A ±J spin glass on the honeycomb lattice, repeating every 18 sites

The infinite honeycomb lattice consists of the integer points (x, y) with x − y not divisible by 3, with metric R² = x² + xy + y². Spins σ = ±1 have H = −Σ J σσ′, with bonds on the pairs at R² = 1. The couplings have periods (3,3) and (−3,6). A cell's sites are a (1,0), b (0,1), c (2,1), d (0,2), e (1,2), f (3,2), g (−1,3), h (1,3), i (2,3), j (−1,4), k (0,4), l (2,4), m (−2,5), n (0,5), o (1,5), p (−1,6), q (1,6), r (0,7). Two letters name a bond, which may cross into the next cell. Unless listed, J = 1.

Sample 1: J = −1 on am, bl, cr, de, dg, fr, gj, hi, jk, jm, lo, no.
Sample 2: J = −1 on am, bd, cr, il, jk, jm, oq.
Sample 3: J = −1 on bd, de, fi, fm, fr, gj, hi, np.
Sample 4: J = −1 on cp, cr, de, dg, eh, fr, gj, kn.

Bound each sample's ground-state energy per cell, E₀, over all configurations of the infinite lattice.

Per cell, E = −S + 2W, where S is the sum of the strengths |J|, and W is that sum over the broken (positive) terms. A loop with a negative product of J is frustrated: it must break a bond. If such loops are weighted so that those through each term add to at most its strength, their total weight is at most W. Those tried here repeat no letter, and loops must close in the infinite lattice.

Sample 1 has S = 27. Its shortest candidates have 6 terms (abdecp, amjknp, bdgqol, cehifr, fmjgqr, hilonk), and the best weights give W ≥ 3.
The certificate puts weight 1 on amjknp, bdgqol, cehifr. So E₀ ≥ −27 + 2·3 = −21.
Setting σ = +1 only on a, b, d, j, o, q, r breaks ap, gq, hi, so W = 3 and E₀ = −21. A ground state can break terms with spare strength only at zero density, and here these are ab, cp, de, fm, gj, hk, il, no, qr.

Sample 2 has S = 27. Its shortest candidates have 6 terms (abdecp, amjknp, cehifr, dehkjg, fmjgqr, hilonk), and the best weights give W ≥ 3.
The certificate puts weight 1 on abdecp, fmjgqr, hilonk. So E₀ ≥ −27 + 2·3 = −21.
Setting σ = −1 only on d, f, g, i, j, m, q, r breaks de, hi, jm, so W = 3 and E₀ = −21. Strength is spare on am, bl, cr, dg, eh, fi, jk, np, oq.

Sample 3 has S = 27. Its shortest candidates have 6 terms (amjknp, bdgqol, cehifr, cpnoqr, fmjgqr, hilonk), and the best weights give W ≥ 3.
The certificate puts weight 1 on amjknp, bdgqol, cehifr. So E₀ ≥ −27 + 2·3 = −21.
Setting σ = +1 only on d, f, g breaks gq, hi, np, so W = 3 and E₀ = −21. Strength is spare on ab, cp, de, fm, gj, hk, il, no, qr.

Sample 4 has S = 27. Its shortest candidates have 6 terms (amjknp, bdgqol, cehifr, hilonk), and the best weights give W ≥ 3.
The certificate puts weight 1 on amjknp, bdgqol, cehifr. So E₀ ≥ −27 + 2·3 = −21.
Setting σ = −1 only on e, g, n, o, p, q, r breaks ap, ce, lo, so W = 3 and E₀ = −21. Strength is spare on ab, cp, de, fm, gj, hk, il, no, qr.

All this took 0.2 s.